Contact forces on a line: energy bounds for AAAAABB with masses 2 : 1

Particles on a continuous line, at zero total momentum, have H = Σpᵢ²/2mᵢ − Σgᵢⱼ δ(xᵢ − xⱼ), with ħ = 1, masses m_A = 2 and m_B = 1, and couplings g_AA = 0, g_AB = 1 and g_BB = −1. Like particles are bosons. Bound the bottom E of the spectrum of AAAAABB, and test its stability.

Bounds given as decimals are rounded outwards (lower ones down, upper ones up), and decimal values of ε down. Percentages come from the printed numbers.

Pairs. If the kinetic energy is shared out as Σaᵢⱼpᵢⱼ², with pᵢⱼ conjugate to xᵢ − xⱼ, each attractive pair contributes at least −g²/4a. With μ the reduced mass, the naive a = 1/(12μ) drops the pairs' overall motion, and Hall and Post's a = (mᵢ + mⱼ)/(2μΣm) does not. Their optimized version also mixes spectators' momenta into each pᵢⱼ (particles are numbered alphabetically). Percentages are gaps to the best upper bound, relative to its size.
The attractive pairs AB get a = 1/8 and E ≥ 10 × (−2) = −20 (338%), or a = 3/16 and E ≥ 10 × (−4/3) = −40/3 (192%). With p₁₆ = (p₁ − p₆)/2 − (15/199)(p₂ + p₃ + p₄ + p₅) + (3/199)p₇, the shares can be a = 0.3768, rounded down, and E ≥ −6.635 (45%).

Orderings. Cut space into the orderings of the particles, and split each contact's g into shares y and y′ for the two orderings that meet there. In one ordering, give the particles numbers u that step up by y from left to right. Completing the squares |∂ᵢΨ + 2mᵢuᵢΨ|², with Σmu shifted to 0, absorbs those shares and leaves the energy ε = −2[Σmu² − (Σmu)²/Σm], so E ≥ min ε. One choice is y = g/2. Another is Barta's, 2mᵢuᵢ = −∂ᵢ ln ψ for ψ = exp(−Σκᵢⱼ|xᵢ − xⱼ|) with κ = μg, and then ε is ψ's local energy. Mirror images are counted together.
Here κ = 0 (AA), 2/3 (AB) and −1/2 (BB).
ordering | ε for y = g/2 | 2mu from ψ | its ε
AAAAABB | −11/24 | −4/3, −4/3, −4/3, −4/3, −4/3, 23/6, 17/6 | −163/12
AAAABAB | −19/3 | −4/3, −4/3, −4/3, −4/3, 5/2, 0, 17/6 | −107/12
AAAABBA | −9/8 | −4/3, −4/3, −4/3, −4/3, 5/2, 3/2, 4/3 | −233/36
AAABAAB | −7 | −4/3, −4/3, −4/3, 7/6, 0, 0, 17/6 | −217/36
AAABABA | −43/3 | −4/3, −4/3, −4/3, 7/6, 0, 3/2, 4/3 | −43/12
AAABBAA | −35/24 | −4/3, −4/3, −4/3, 7/6, 1/6, 4/3, 4/3 | −35/12
AABAAAB | −19/3 | −4/3, −4/3, −1/6, 0, 0, 0, 17/6 | −59/12
AABAABA | −37/3 | −4/3, −4/3, −1/6, 0, 0, 3/2, 4/3 | −89/36
AABABAA | −17 | −4/3, −4/3, −1/6, 0, 1/6, 4/3, 4/3 | −65/36
ABAAAAB | −13/3 | −4/3, −3/2, 0, 0, 0, 0, 17/6 | −67/12
ABAAABA | −9 | −4/3, −3/2, 0, 0, 0, 3/2, 4/3 | −113/36
BAAAAAB | −1 | −17/6, 0, 0, 0, 0, 0, 17/6 | −289/36
Halving is limited by AABABAA, where u = (0, 0, 1/2, 1, 3/2, 2, 2) and E ≥ −2[41/2 − 12²/12] = −17 (272%). Barta's choice is limited by AAAAABB, and gives E ≥ −163/12 (197%).

Best shares. Maximizing min ε, with y + y′ ≥ g at each contact, is a convex problem, whose solution is rounded here. The last column compares its multipliers with the orderings' probabilities in the best one-term trial state, each rounded so that they add up to 1.
ordering | y | ε | probability
AAAAABB | 0, 0, 0, 0, 1.42, −0.5 | −4.813 | 0.076 / 0.038
AAAABAB | 0, 0, 0, 1, −0.42, 0.76 | −4.896 | 0.092 / 0.061
AAAABBA | 0, 0, 0, 1.18, −0.5, 0.24 | −4.814 | 0.078 / 0.074
AAABAAB | 0, 0, 0.61, 0, 0, 0.9 | −4.816 | 0.104 / 0.087
AAABABA | 0, 0, 0.74, −0.18, 0.43, 0.1 | −4.846 | 0.088 / 0.105
AAABBAA | 0, 0, 0.89, −0.5, 0.57, 0 | −4.893 | 0.079 / 0.099
AABAAAB | 0, 0.25, 0.39, 0, 0, 0.98 | −4.855 | 0.112 / 0.109
AABAABA | 0, 0.34, 0.26, 0, 0.57, 0.02 | −4.920 | 0.097 / 0.132
AABABAA | 0, 0.43, 0.11, 0.11, 0.43, 0 | −4.714 | 0.044 / 0.062
ABAAAAB | −0.1, 0.75, 0, 0, 0, 1.04 | −4.809 | 0.117 / 0.115
ABAAABA | −0.04, 0.66, 0, 0, 0.66, −0.04 | −4.818 | 0.053 / 0.070
BAAAAAB | 1.1, 0, 0, 0, 0, 1.1 | −4.840 | 0.060 / 0.048
So E ≥ −4.920, and with six decimals in y, E ≥ −4.842 (6.0%, 0.1 s).

Upper bounds. The state exp(−Σ c × gap between neighbours) is continuous if each rate c depends only on the two groups that the gap separates, and an ordering then has weight Π1/c, as does its mirror image.
Barta's ψ has c = 4/3 (A|AAAABB), 17/6 (B|AAAAAB), 8/3 (AA|AAABB), 17/6 (AB|AAAAB), 20/3 (BB|AAAAA), 4 (AAA|AABB), 17/6 (AAB|AAAB) and 16/3 (ABB|AAAA), and the weighted mean of its ε gives E ≤ −4.099. Rates (1.9, 2.3, 3.4, 3.2, 5.2, 4.5, 3.6, 5.1) give −4.514, and a sum of six such terms gives −4.570 (13 s).

Result. The same method bounds the fragments, whose energies are the break-up thresholds. For the whole cluster, −4.842 ≤ E ≤ −4.570. The thresholds obey E(AAAABB) ≥ −3.521, E(AAAAAB) ≥ −2.336, E(AAABB) + E(AA) ≥ −2.328 and E(AAAAB) + E(AB) ≥ −2.112, and the rest are no lower than the last, so AAAAABB is stable by at least 1.0.